15 spin-polarized electrons in a three-dimensional parabolic dot

N = 15 spin-polarized electrons have H = Σ½(pᵢ² + rᵢ²) + ΣV(rᵢⱼ) on ℝ³, in oscillator units, with V = 2/r for each of 105 pair distances r. This is Hooke's atom with ω = 1/4 in atomic units. E is the ground-state energy.

Bounds are rounded outwards (lower ones down, upper ones up). Gaps come from the printed numbers.

Filling shells gives 1 × 1.5 + 3 × 2.5 + 6 × 3.5 + 5 × 4.5 = 52.5 for V = 0, of which 51 is internal. Keeping fractions x of the internal kinetic energy and y of the trap leaves 51√(xy).

Tangent: convexity in r² gives 1/r ≥ 3/(2 × 3.55) − r²/(2 × 3.55³). Over 105 pairs that uses 15 × 2/3.55³ = 0.67056 of the trap, so E ≥ 1.5 + 51√0.32944 + 315/3.55, at least 119.50.

Pairs: give them 0.2 of the kinetic energy and 0.74 of the trap, as 0.4p²/15 + 0.74r²/30 + 2/r each. Its levels are certified to be at least 0.9227 in odd states. So E ≥ 1.5 + 51√(0.8 × 0.26) + 105 × 0.9227 ≥ 121.64. Giving them everything, as Hall and Post do, yields 118.27.

Onsager: centre a countercharge 15 on the centre of mass, ρ = 0, filling a ball of radius 3.5. Its potential is at least 22.5(1 − ρ²/36.75)/3.5, and its self-energy is 135/3.5. Spreading each electron in a ball of radius 3.5/∛15 costs at most 0.9∛15/3.5. As field energy is positive, ΣV + 0.69971 × ½Σρᵢ² ≥ 2 × (57.857 − 9.513) up to rounding, so E ≥ 1.5 + 51√0.30029 + 96.688, at least 126.13.

From above, average the C(10, 5) determinants of least quanta at internal frequency Ω. By relative quanta q, with 1/r in units of √(Ω/2π):
q | pairs | ⟨1/r⟩ | product
1 | 2615/48 | 4/3 | 72.639
3 | 985/24 | 1 | 41.042
5 | 455/48 | 5/6 | 7.899
The sum is 121.580, so the energy is 1.5 + 25.5(Ω + 1/Ω) + 97.007√Ω, and Ω = 0.53 gives E ≤ 133.76.

Relative to the shift 133.76 − 52.5, the gaps are 18% for the tangent, 15% for pairs and 9.4% for Onsager, so 126.13 ≤ E ≤ 133.76.

For other N:
N | free | tangent point | tangent bound | radius | Onsager | Ω | upper
7 | 19.5 | 2.95 | 34.99 | 2.95 | 35.36 | 0.64 | 38.08
14 | 48 | 3.5 | 106.88 | 3.45 | 112.38 | 0.54 | 119.36
16 | 57 | 3.6 | 132.60 | 3.55 | 140.47 | 0.52 | 148.72
30 | 130 | 4.3 | 368.63 | 4.2 | 403.29 | 0.43 | 421.32